Lowest level of a dodecomino with hard, attractive and free walls

· A B C ·
D E F G H
· I J · ·
K L · · ·

In the union of these 12 unit squares, a particle has the energy ∫|∇ψ|² + ∮αψ², so that ∂ψ/∂n + αψ = 0 on the boundary. Here α = 0 (free, or Neumann) along the top of K; α = −1 along the right of J; and α = ∞ (hard, ψ = 0) on every other wall. Bound the lowest eigenvalue λ, in the continuum, and decide its sign. How does λ respond to a change of one wall?

Bounds are rounded outwards (lower ones down, upper ones up). Gaps come from the printed numbers.

Along a straight run of squares, the energy per unit probability is at least the lowest level of an interval with the same length and end coefficients.

direction | runs | length | α at the ends | level ≥
along x | ABC | 3 | ∞, ∞ | 1.096
along x | DEFGH | 5 | ∞, ∞ | 0.394
along x | IJ | 2 | −1, ∞ | −0.917
along x | KL | 2 | ∞, ∞ | 2.467
along y | AEIL | 4 | ∞, ∞ | 0.616
along y | BFJ | 3 | ∞, ∞ | 1.096
along y | CG | 2 | ∞, ∞ | 2.467
along y | D, H | 1 | ∞, ∞ | 9.869
along y | K | 1 | 0, ∞ | 2.467

No square's two runs are cheaper than I's, so slicing gives λ ≥ −0.301.

From above, try a piecewise bilinear ψ with these corner values:

· 0 0 0 0 ·
0 0 8 7 0 0
0 0 7 0 0 0
0 0 0 0 · ·
0 0 0 · · ·

Summed over A to L, ∫|∇ψ|² = (256 + 340 + 196 + 0 + 340 + 228 + 196 + 0 + 196 + 196 + 0 + 0)/6 = 974/3 and ∫ψ² = (256 + 676 + 196 + 0 + 676 + 1194 + 196 + 0 + 196 + 196 + 0 + 0)/36 = 1793/18. The integral of ψ² is 0 where α = −1. So λ ≤ 5844/1793 ≤ 3.260.

Hersch's method gives each shared edge its own number p, and adds p∫ψ² over that edge to the energy on one side and −p∫ψ² on the other, which changes nothing in total. Each square then separates into intervals with these Robin coefficients at their ends (α at walls), and λ is at least the lowest square's level. The table gives each interval's two coefficients and its ground state, with rounded constants and coordinates measured within the square, and adds up the exact levels, each rounded down.

square | x ends: ground state | y ends: ground state | level ≥
A | (∞, −0.3): sin(1.35x) | (−1, ∞): (1−y) | 1.829
B | (0.3, 0.5): cos(0.861x − 0.34) | (−0.6, ∞): sin(1.05(1−y)) | 0.741 + 1.108 = 1.849
C | (−0.5, ∞): sin(1.17(1−x)) | (−0.8, ∞): sin(0.759(1−y)) | 1.358 + 0.576 = 1.934
D | (∞, −2.8): sinh(2.78x) | (∞, ∞): sin(πy) | −7.720 + 9.869 = 2.149
E | (2.8, −0.6): sin(0.545x + 0.19) | (0.7, 1): cos(1.21y − 0.52) | 0.297 + 1.471 = 1.768
F | (0.6, 1.5): cos(1.29x − 0.43) | (−0.3, 0.6): sin(0.330(1−y) + 0.50) | 1.673 + 0.109 = 1.782
G | (−1.5, 2.8): sinh(1.45(1−x) + 0.57) | (∞, 0.8): sin(1.96y) | −2.098 + 3.836 = 1.738
H | (−2.8, ∞): sinh(2.78(1−x)) | (∞, ∞): sin(πy) | −7.720 + 9.869 = 2.149
I | (∞, −0.2): sin(1.43x) | (1.7, −0.7): sinh(0.378y + 0.23) | 2.050 − 0.143 = 1.907
J | (0.2, −1): cosh(1.15x + 0.18) | (∞, 0.3): sin(1.74y) | −1.326 + 3.032 = 1.706
K | (∞, −1.2): sinh(0.790x) | (∞, 0): sin(πy/2) | −0.625 + 2.467 = 1.842
L | (1.2, ∞): sin(2.09(1−x)) | (∞, −1.7): sinh(1.55y) | 4.375 − 2.418 = 1.957

Hence λ ≥ 1.706, set by J. Subdividing tightens this. Each row below uses the optimal p on its grid for the lower bound, and Rayleigh–Ritz with piecewise biquadratic functions for the upper one. The best trial state's kinetic energy is 2.44. Graded parts grow as 1:3:5:… from both ends.

parts per side | numbers p | functions | lower | upper | gap/kinetic energy | time
1 | 14 | 31 | 1.779 | 2.443 | 27% | 5 ms
2 equal | 76 | 159 | 1.919 | 2.360 | 18% | 10 ms
4 graded | 344 | 703 | 2.091 | 2.283 | 7.9% | 30 ms
8 graded | 1456 | 2943 | 2.173 | 2.253 | 3.3% | 90 ms
16 graded | 5984 | 12031 | 2.208 | 2.241 | 1.4% | 0.6 s

The attraction is too weak to pull λ below zero, which the printed certificate is the first to prove.

With a single wall changed, the same two methods give these enclosures of λ, for seven of the 16 walls.

wall | α | lower | upper
top of K | 0 → ∞ | 2.198 | 2.245
right of J | −1 → 0 | 2.332 | 2.361
top of D | ∞ → 0 | 2.161 | 2.214
bottom of D | ∞ → 0 | 2.159 | 2.212
left of A | ∞ → 0 | 2.088 | 2.142
right of L | ∞ → 0 | 2.177 | 2.229
left of K | ∞ → 0 | 2.196 | 2.244